Smearing bounds for a quantum plasma of two species

Point charges Z fill space on a rigid background of charge density −3/(4πr_s³), with Coulomb forces, in Hartree units. We bound the ground-state energy per particle, ε, at r_s = 0.06, 0.2, 2 and 6.

Species | Fixed share | Z | Mass | Statistics
A | 0.4 | 1 | 1 | Fermi, two flavours
B | 0.6 | 4 | 5 | Fermi, four flavours

Bounds are rounded outwards (lower ones down, upper ones up) unless marked ≈ or "about", and each species' trial energy is rounded up. Gaps come from the printed numbers.

Following Lieb and Narnhofer, smear each charge over a radius R, with a share Q(y) of it within yR. By Newton's theorem that lowers the repulsion, and with the self-energies Z²α/R added the electrostatic energy is positive. Here α = (1 + ∫₀¹Q²/y² dy)/2. The background costs ZβR²/(2r_s³) more, with β = ∫₀¹y² dQ. The best R = r_s∛(Zα/β) bounds the potential energy by −cZ^(5/3)/r_s, where c = (3/2)∛(α²β).

(a) The density ∝ (1 + 4y³)(1 − y)/y² has Q = (10/7)y − (5/7)y² + (10/7)y⁴ − (8/7)y⁵, so Q²/y² = 100/49 − (100/49)y + (25/49)y² + (200/49)y³ − (260/49)y⁴ + (80/49)y⁵ + (100/49)y⁶ − (160/49)y⁷ + (64/49)y⁸. Then 2α = 1 + 100/49 − 50/49 + 25/147 + 50/49 − 52/49 + 40/147 + 100/343 − 20/49 + 64/441 = 7564/3087, and β = 10/21 − 5/14 + 20/21 − 40/49 = 25/98. So ∛(α/β) = 1.687 and c ≤ 1.0893.

(b) The density ∝ (1 + 5y²)(1 − y)/y has Q = (6/5)y² − (4/5)y³ + 3y⁴ − (12/5)y⁵, so Q²/y² = (36/25)y² − (48/25)y³ + (196/25)y⁴ − (264/25)y⁵ + (321/25)y⁶ − (72/5)y⁷ + (144/25)y⁸. Then 2α = 1 + 12/25 − 12/25 + 196/125 − 44/25 + 321/175 − 9/5 + 16/25 = 1297/875, and β = 3/5 − 12/25 + 2 − 12/7 = 71/175. So ∛(α/β) = 1.222 and c ≤ 0.9095.

(c) The density ∝ y³(1 + 2y) has Q = (7/19)y⁶ + (12/19)y⁷, so Q²/y² = (49/361)y¹⁰ + (168/361)y¹¹ + (144/361)y¹². Then 2α = 1 + 49/3971 + 14/361 + 144/4693 = 55846/51623, and β = 21/76 + 28/57 = 175/228. So ∛(α/β) = 0.8899 and c ≤ 0.9118.

The uniform ball has α = β = 3/5 and c = 9/10, the best of these. Here ⟨Z^(5/3)⟩ = 0.4 + 0.6 × 10.0794 = 6.44764, which one radius for all would raise to ∛(⟨Z²⟩²⟨Z⟩) = ∛(10² × 2.8) = 6.54213. Ideal Fermi seas bound the kinetic energy by (0.4 × 0.301956 + 0.6 × 0.0498519)/r_s² ≈ 0.150694/r_s². From above, fermions take the best of a Fermi sea, a polarized one and a polarized determinant of Gaussians on a bcc lattice. The species are either mixed but independent, or apart in neutral domains, and the table has each one's energy per particle.

r_s | 0.06 | 0.2 | 2 | 6
ε ≥, uniform balls of one radius | −56.28 | −25.68 | −2.907 | −0.9772
ε ≥, (a) | −75.20 | −31.35 | −3.475 | −1.1664
ε ≥, (b) | −55.88 | −25.56 | −2.895 | −0.9732
ε ≥, (c) | −56.13 | −25.63 | −2.902 | −0.9757
ε ≥, uniform balls with R ∝ ∛Z | −54.86 | −25.25 | −2.864 | −0.9630
A mixed | 79.89 (sea) | 6.36 (sea) | −0.044 (sea) | −0.0397 (crystal)
B mixed | −58.56 (crystal) | −28.98 (crystal) | −3.849 (crystal) | −1.3451 (crystal)
ε ≤, mixed | −3.18 | −14.84 | −2.327 | −0.8229
A apart | 299.30 (sea) | 25.34 (sea) | 0.048 (sea) | −0.0474 (polarized)
B apart | −59.03 (crystal) | −30.16 (crystal) | −4.040 (crystal) | −1.4137 (crystal)
ε ≤, apart | 84.31 | −7.96 | −2.404 | −0.8671
best gap/(0.9⟨Z^(5/3)⟩/r_s) | 53% | 36% | 16% | 9.9%

With each species in its own neutral domain, the kinetic bound becomes about 0.475129/r_s², so ε ≥ 35.26 at r_s = 0.06. That exceeds the upper bound, so there they don't separate in that way.